Does a stack of four dielectric layers reflect at every angle up to 90°?

An infinite stack of period 1 has thicknesses d = 0.1, 0.5, 0.2 and 0.2 and permittivities ε = 2, 2.5, 4 and 20. Let ν be the period over the vacuum wavelength, and λ = (2πν)². Light that has angle θ in vacuum obeys −(p u′)′ = λ w u, with p = 1 and w = ε − sin²θ for TE waves, or p = 1/ε and w = 1 − sin²θ/ε for TM waves. The first gap runs from ν₁ to ν₂. Is any frequency in it for both polarizations and all θ ≤ 90°?

Bounds are rounded outwards (lower ones down, upper ones up). Percentages come from the printed numbers.

As θ grows w falls, so by min–max every edge rises, and only ν₂ at 0° and ν₁ at 90° matter. At 0° the two polarizations have the same bands, so start there with TE. The edges are the two lowest antiperiodic eigenvalues λⱼ = 1/xⱼ, and by Hadamard's theorem the period's transfer matrix has (2 + tr T)/4 = Π(1 − λxⱼ). A layer with r = d/p, m = wd and φ² = λrm multiplies (u, pu′) by [[cos φ, r sin φ/φ], [−λm sin φ/φ, cos φ]]. The running product T is a power series with exact rational coefficients, shown here cut short and rounded:

through layer | r | m | T₁₁ | T₁₂ | T₂₁ | T₂₂
1 | 0.1 | 0.2 | 1 − 0.01λ + 1.6667×10⁻⁵λ² | 0.1 − 0.00033333λ | −0.2λ + 0.00066667λ² | 1 − 0.01λ + 1.6667×10⁻⁵λ²
2 | 0.5 | 1.25 | 1 − 0.4225λ + 0.030168λ² | 0.6 − 0.088667λ | −1.45λ + 0.205875λ² | 1 − 0.4475λ + 0.032855λ²
3 | 0.2 | 0.8 | 1 − 0.7925λ + 0.11394λ² | 0.8 − 0.2315λ | −2.25λ + 0.68121λ² | 1 − 1.0075λ + 0.15346λ²
4 | 0.2 | 4 | 1 − 1.6425λ + 0.65385λ² | 1 − 0.77967λ | −6.25λ + 5.2845λ² | 1 − 4.6075λ + 1.9358λ²

The full, unrounded product has
(2 + tr T)/4 ≈ 1 − 1.5625 λ + 0.647410 λ² − 0.106963 λ³ + 0.00947999 λ⁴ − 0.000522962 λ⁵ + …

The xⱼ are the Green's operator's eigenvalues, all positive, and Newton's identities give its traces sₙ = Σ xⱼⁿ:
s₁ = Σr Σm/4 = 1×6.25/4 = 1.5625
s₂ ≈ 1.5625 s₁ − 0.647410 × 2 ≈ 1.14659
s₃ ≈ 1.5625 s₂ − 0.647410 s₁ + 0.106963 × 3 ≈ 1.10086
s₄ ≈ 1.5625 s₃ − 0.647410 s₂ + 0.106963 s₁ − 0.00947999 × 4 ≈ 1.10699
s₅ ≈ 1.5625 s₄ − 0.647410 s₃ + 0.106963 s₂ − 0.00947999 s₁ + 0.000522962 × 5 ≈ 1.12741

Since x₁ ≤ s₁, ν₁ ≥ 0.127 (Lyapunov, Krein). The ratio sₙ/sₙ₋₁ bounds x₁ from below, being a weighted mean of the xⱼ. Likewise the roots of (s₃ − xs₂)(s₅ − xs₄) = (s₄ − xs₃)² are Ritz values, and bound x₁ and x₂ from below. From these s₂ to s₅, x² − 1.2905x + 0.27355 ≈ 0, so x₁ ≥ 1.0231 and x₂ ≥ 0.267. Each leaves less of s₅ for the other: x₁⁵ + x₂⁵ ≤ s₅, with x₂ ≤ x₁, gives x₁ ≤ 1.0241 and x₂ ≤ 0.365. The exact traces confirm all four. Without rounding, in terms of ν = 1/(2π√x), and ending at other traces, against a true gap of about 0.132814 (uncertified, from the roots of 2 + tr T):

last trace | ν₁ | ν₂ | share of the gap proved
1 | ≥ 0.127 | ≥ 0.180 | none
2 | [0.153, 0.186] | ≥ 0.182 | none
3 | [0.1566, 0.1625] | ≥ 0.205 | 32.0%
4 | [0.15715, 0.15811] | [0.229, 0.426] | 53.4%
5 | [0.157276, 0.157348] | [0.263, 0.308] | 79.5%
6 | [0.1572913, 0.1572955] | [0.282, 0.294] | 93.9%
7 | [0.1572923, 0.1572926] | [0.2884, 0.2907] | 98.7%
8 | [0.1572923, 0.1572925] | [0.28978, 0.29022] | 99.8%
9 | [0.1572923, 0.1572924] | [0.290042, 0.290130] | 99.95%

For TM at 90°:

through layer | r | m | T₁₁ | T₁₂ | T₂₁ | T₂₂
1 | 0.2 | 0.05 | 1 − 0.005λ + 4.1667×10⁻⁶λ² | 0.2 − 0.00033333λ | −0.05λ + 8.3333×10⁻⁵λ² | 1 − 0.005λ + 4.1667×10⁻⁶λ²
2 | 1.25 | 0.3 | 1 − 0.255λ + 0.010811λ² | 1.45 − 0.12221λ | −0.35λ + 0.029708λ² | 1 − 0.2525λ + 0.010651λ²
3 | 0.8 | 0.15 | 1 − 0.595λ + 0.056078λ² | 2.25 − 0.42721λ | −0.5λ + 0.091958λ² | 1 − 0.53λ + 0.049082λ²
4 | 4 | 0.19 | 1 − 2.975λ + 0.92741λ² | 6.25 − 3.9089λ | −0.69λ + 0.419075λ² | 1 − 1.3375λ + 0.40987λ²

The full, unrounded product has
(2 + tr T)/4 ≈ 1 − 1.078125 λ + 0.3343200 λ² − 0.04147616 λ³ + 0.002759288 λ⁴ − 0.0001142658 λ⁵ + …

s₁ = Σr Σm/4 = 6.25×0.69/4 = 1.078125
s₂ ≈ 1.078125 s₁ − 0.3343200 × 2 ≈ 0.4937135
s₃ ≈ 1.078125 s₂ − 0.3343200 s₁ + 0.04147616 × 3 ≈ 0.2962746
s₄ ≈ 1.078125 s₃ − 0.3343200 s₂ + 0.04147616 s₁ − 0.002759288 × 4 ≈ 0.1880421
s₅ ≈ 1.078125 s₄ − 0.3343200 s₃ + 0.04147616 s₂ − 0.002759288 s₁ + 0.0001142658 × 5 ≈ 0.1217562

From these s₂ to s₅, x² − 0.869631x + 0.140988 ≈ 0, so x₁ ≥ 0.65407 and x₂ ≥ 0.215. Then x₁ ≤ 0.65580 and x₂ ≤ 0.290. The exact traces confirm all four. Without rounding, in terms of ν = 1/(2π√x), and ending at other traces, against a true gap of about 0.125154:

last trace | ν₁ | ν₂ | share of the gap proved
1 | ≥ 0.153 | ≥ 0.216 | none
2 | [0.189, 0.236] | ≥ 0.225 | none
3 | [0.194, 0.206] | ≥ 0.242 | 28.8%
4 | [0.1961, 0.1987] | [0.262, 0.494] | 50.6%
5 | [0.19653, 0.19680] | [0.295, 0.343] | 78.5%
6 | [0.196595, 0.196614] | [0.314, 0.326] | 93.8%
7 | [0.1966003, 0.1966016] | [0.3204, 0.3224] | 98.9%
8 | [0.1966006, 0.1966008] | [0.32150, 0.32187] | 99.8%
9 | [0.1966007, 0.1966008] | [0.321707, 0.321775] | 99.96%

So ν₁ at 90° lies in [0.1966007, 0.1966008] for TM, and nine traces likewise put it in [0.1652, 0.1653] for TE, against [0.290042, 0.290130] for ν₂ at 0°. Hence 0.1966008 < ν < 0.290042 is in the gap throughout, which is 70% of the gap proved at 0°.